A moment hierarchy for spins 1/2 on a dodecagonal antiprism

All 24 sites have spin s = 1/2. H = Σ J Sᵢ·Sⱼ over 48 bonds:
J = 1 on the path 1–2–…–24, 1–12, 1–13, 1–14, 2–14, 2–15, 3–15, 3–16, 4–16, 4–17, 5–17, 5–18, 6–18, 6–19, 7–19, 7–20, 8–20, 8–21, 9–21, 9–22, 10–22, 10–23, 11–23, 11–24, 12–24, 13–24
It has 1.7×10⁷ states and 48 site symmetries. Enclose its ground-state energy E₀.

Bounds are rounded outwards (lower ones down, upper ones up), and μ is rounded up. Gaps and percentages come from the printed bounds.

Luttinger–Tisza. The matrix J has det(x − J) = x³(x + 2)⁴(x − 4)(x² − 2)²(x² − 2x − 2)²(x⁴ − 10x² − 12x − 2)². Its lowest eigenvalue is about −2.2497 (2-fold), so J + μ ⪰ 0 for μ = 2.25. Then H + ½Σ μSᵢ² is a sum of squares, and E₀ ≥ −½Σ μ s(s+1) = −½(24×2.25×0.75) ≥ −20.250. With s² instead, unentangled states have ⟨H⟩ ≥ −6.750.

Or split H into solvable pieces and their symmetry images, and add up the minima. S(A) sums the spins on the sites A:
  0.25 S₁·S(2,12) ≥ −0.25×(1/2)×(1 + 1) = −0.25 [24 images]
  0.25 S(1,2,14)² ≥ 0.25×(1/2)×(3/2) = 0.1875 [24 images]
Pairs in several pieces get their full J: 0.5 + 2×0.25 = 1 on 1–2; 2×0.5 = 1 on 1–13 (and pairs equivalent by symmetry). Subtract the squares' s(s+1) terms, 18×0.75 = 13.5. So E₀ ≥ −24×0.25 + 24×0.1875 − 13.5 = −15. Luttinger–Tisza's optimum would make 0.25 S(1,2,14)² ≈ 0.04, below its minimum.

Singlets on 1–14, 2–15, 3–16, 4–17, 5–18, 6–19, 7–20, 8–21, 9–22, 10–23, 11–24, 12–13 give E₀ ≤ −12×0.75 = −9.

Matrix-product states of spin 0 keeping 10, 30, 100 and 300 multiplets (6 s) certify E₀ ≤ −11.591, −11.693, −11.703 and −11.703. From below, minimize ⟨H⟩ over moments that obey ⟨O†O⟩ ≥ 0 for O in a growing span of operators, and two commutator conditions that any ground state meets. Quadratics are Sᵢ·Sⱼ, Sᵢ×Sⱼ and the symmetric traceless tensors SᵢᵃSⱼᵇ. Gaps are relative to the best trial energy, −11.703:
  the identity and the 24 spins, which is Luttinger–Tisza with the best μ (12 moments, <0.1 s): E₀ ≥ −20.248, gap 73%
  + quadratics on the 48 bonds (105 moments, 0.2 s): E₀ ≥ −12.774, gap 9.2%
  + quadratics on 96 pairs within distance 2 (291 moments, 0.5 s): E₀ ≥ −12.439, gap 6.3%
  + quadratics on all 276 pairs (774 moments, 4 s): E₀ ≥ −12.138, gap 3.7%
  + ⟨[H, Sᵢ·Sⱼ×Sₖ]⟩ = 0 (774 moments, 2 s): E₀ ≥ −12.116, gap 3.5%
  + ⟨[O†, [H, O]]⟩ ≥ 0 (774 moments, 9 s): E₀ ≥ −12.078, gap 3.2%
  + Sᵢ(Sⱼ·Sₖ) and Sᵢ·Sⱼ×Sₖ on connected sites (1923 moments, 19 s): E₀ ≥ −11.838, gap 1.2%
So −0.4933 ≤ E₀/24 ≤ −0.4876. Entanglement gains at least −6.75 + 11.703 = 4.953, and the enclosure's width, 0.135, is 2.7% of that.

The quadratics gain 8.11 in reaching −12.138. That bound falls to −12.307 (2% of the gain lost) without Sᵢ·Sⱼ, falls to −12.455 (4% of the gain lost) without Sᵢ×Sⱼ and falls to −12.228 (1% of the gain lost) without the tensors.

Uncertified mean ⟨Sᵢ·Sⱼ⟩ in the last relaxation (trial state in brackets), for 204 of the 276 pairs:
  distance 1: −0.368 (−0.352) on 24 pairs like 1–2, −0.126 (−0.136) on 24 pairs like 1–13
  distance 2: 0.104 (0.095) on 24 pairs like 1–3, 0.112 (0.111) on 24 pairs like 1–15
  distance 3: −0.051 (−0.037) on 24 pairs like 1–4, −0.094 (−0.093) on 24 pairs like 1–16
  distance 4: −0.002 (−0.007) on 24 pairs like 1–5
  distance 5: 0.018 (0.021) on 24 pairs like 1–6
  distance 6: −0.032 (−0.029) on 12 pairs like 1–7
The pieces' gap of 28% arises as the trial state's unrounded correlations give 0.25 S₁·S(2,12) ≈ −0.18 against −0.25 and 0.25 S(1,2,14)² ≈ 0.25 against 0.1875.

With ⟨H⟩ at most the trial energy, quadratics and commutators certify that in any ground state ⟨Sᵢ·Sⱼ⟩, averaged over the 24 pairs like 1–13, is in [−0.211, −0.057], out of [−0.75, 0.25]. Likewise S(S+1) ≤ 3.4, so the total spin is at most 1.